Consistent marginals for the spin-½ XX chain with a three-spin term

Each site n ∈ ℤ has a spin Sₙ of length ½ (ħ = 1), and

H = Σₙ [SˣₙSˣₙ₊₁ + SʸₙSʸₙ₊₁ + 3 (SˣₙSᶻₙ₊₁Sˣₙ₊₂ + SʸₙSᶻₙ₊₁Sʸₙ₊₂)].

Bound the ground-state energy per site, e, by requiring a cluster's density matrix to look translation invariant.

Gaps and percentages come from the printed, rounded numbers.

On S₁S₂S₃, sharing each term equally among its copies gives

K = (1/2) (Sˣ₁Sˣ₂ + Sʸ₁Sʸ₂ + Sˣ₂Sˣ₃ + Sʸ₂Sʸ₃) + 3 (Sˣ₁Sᶻ₂Sˣ₃ + Sʸ₁Sᶻ₂Sʸ₃),

whose translates add up to H. The sectors of K begin at 0 for total Sᶻ = −3/2 (1 state), −(3 + √17)/8 ≈ −0.8904 for −½ (3), −0.75 for ½ (3) and 0 for 3/2 (1). So e ≥ −0.8904 (bounds are verified and rounded outwards). Averaged over translations, the true state has the same reduced density matrix (marginal) on S₁S₂ and S₂S₃, and minimizing ⟨K⟩ under that condition raises the bound to −0.8455. To see what matters, each row below requires one more operator to have the same mean on all its copies in the cluster. Each was picked for its gain and simplicity, from up to 13 tried at that step.

operator | copies' means in the previous optimal density matrix | e ≥ | part of the full gain so far
Sᶻₙ | −0.07, −0.36, −0.07 | −0.8455 | 100%

The multipliers of these conditions add terms that cancel between translates. Rounded, they give the certificate

K′ = 0.5 (Sˣ₁Sˣ₂ + Sʸ₁Sʸ₂) + 0.5 (Sˣ₂Sˣ₃ + Sʸ₂Sʸ₃) + 3 (Sˣ₁Sᶻ₂Sˣ₃ + Sʸ₁Sᶻ₂Sʸ₃) + 0.095 Sᶻ₁ − 0.19 Sᶻ₂ + 0.095 Sᶻ₃.

On ↑↓↓, ↓↑↓, ↓↓↑ the matrix is [[0.095, 0.25, −0.75], [0.25, −0.19, 0.25], [−0.75, 0.25, 0.095]]. The sectors of K′ begin at 0 for total Sᶻ = −3/2, −0.8457 for −½, −0.845 for ½ and 0 for 3/2. So e ≥ −0.8457. The last row's −0.8455 uses the multipliers before rounding, in a separate certificate.

On S₁…S₄, equal shares give −0.7725, and equal marginals on S₁S₂S₃ and S₂S₃S₄ give −0.75.

operator | copies' means in the previous optimal density matrix | e ≥ | part of the full gain so far
SˣₙSˣₙ₊₁ + SʸₙSʸₙ₊₁ | −0.01, −0.13, −0.01 | −0.75 | 100%

Rounded, the multipliers of these conditions give

K″ = 0.5 (Sˣ₁Sˣ₂ + Sʸ₁Sʸ₂) + 0.5 (Sˣ₃Sˣ₄ + Sʸ₃Sʸ₄) + 1.5 (Sˣ₁Sᶻ₂Sˣ₃ + Sʸ₁Sᶻ₂Sʸ₃) + 1.5 (Sˣ₂Sᶻ₃Sˣ₄ + Sʸ₂Sᶻ₃Sʸ₄).

On ↑↑↓↓, ↑↓↑↓, ↑↓↓↑, ↓↑↑↓, ↓↑↓↑, ↓↓↑↑ the matrix is [[0, 0, −0.375, 0.375, 0, 0], [0, 0, 0.25, 0.25, 0, 0], [−0.375, 0.25, 0, 0, 0.25, −0.375], [0.375, 0.25, 0, 0, 0.25, 0.375], [0, 0, 0.25, 0.25, 0, 0], [0, 0, −0.375, 0.375, 0, 0]]. The sectors of K″ begin at −0.75 for total Sᶻ = 0, −0.625 for ±1 and 0 for ±2. So e ≥ −0.75.

Matrix-product states of bond dimension χ give e ≤ −0.472 (χ = 2), −0.510 (χ = 4), −0.526 (χ = 8), −0.531 (χ = 16) and −0.533 (χ = 32). The best product state found has −0.336, so the correlation energy is about 0.197. The table's three lower bounds impose no condition, equal means for the terms of H, and equal marginals. The gap from the third to −0.533 is given relative to the correlation energy.

cluster | states | no condition | terms of H | marginals | gap | time
S₁S₂S₃ | 8 | −0.8904 | −0.8904 | −0.8455 | 159% | 0.02 s
S₁…S₄ | 16 | −0.7725 | −0.75 | −0.75 | 110% | 0.02 s
S₁…S₅ | 32 | −0.658 | −0.626 | −0.614 | 41% | 0.03 s
S₁…S₆ | 64 | −0.642 | −0.608 | −0.598 | 33% | 0.05 s
S₁…S₇ | 128 | −0.629 | −0.598 | −0.597 | 32% | 0.1 s
S₁…S₈ | 256 | −0.605 | −0.580 | −0.562 | 15% | 1 s

Hence −0.562 ≤ e ≤ −0.533. The lower bound comes from the marginals on S₁…S₈, by a separate certificate that is not printed. On S₁…S₈, operators outside H close 38% of the gap left at −0.580.

uncertified mean | optimum on 3 spins | on 8 | trial state
SˣₙSˣₙ₊₁ + SʸₙSʸₙ₊₁ | −0.224 | −0.129 | −0.121
SˣₙSᶻₙ₊₁Sˣₙ₊₂ + SʸₙSᶻₙ₊₁Sʸₙ₊₂ | −0.207 | −0.144 | −0.137
Sᶻₙ | −0.085 | −0.027 | −0.041

The optimum has entropy 0.80 bits on S₁S₂S₃ but 1.65 on S₁S₂, a drop that no translation-invariant state can have. On S₁…S₈ the drop is 0.35 bits.

With coefficient g on O = SˣₙSᶻₙ₊₁Sˣₙ₊₂ + SʸₙSᶻₙ₊₁Sʸₙ₊₂, equal marginals within S₁…S₇ and freshly optimized trial states with χ ≤ 16 give:

g | e ≥ | e ≤ | product state | gap | ⟨O⟩ at the optimum | in the trial state
0.75 | −0.352 | −0.337 | −0.258 | 19% | −0.047 | −0.046
1.5 | −0.399 | −0.380 | −0.279 | 19% | −0.074 | −0.064
3 | −0.597 | −0.531 | −0.336 | 34% | −0.161 | −0.136
4.5 | −0.839 | −0.748 | −0.401 | 26% | −0.166 | −0.150
6 | −1.092 | −0.975 | −0.469 | 23% | −0.171 | −0.153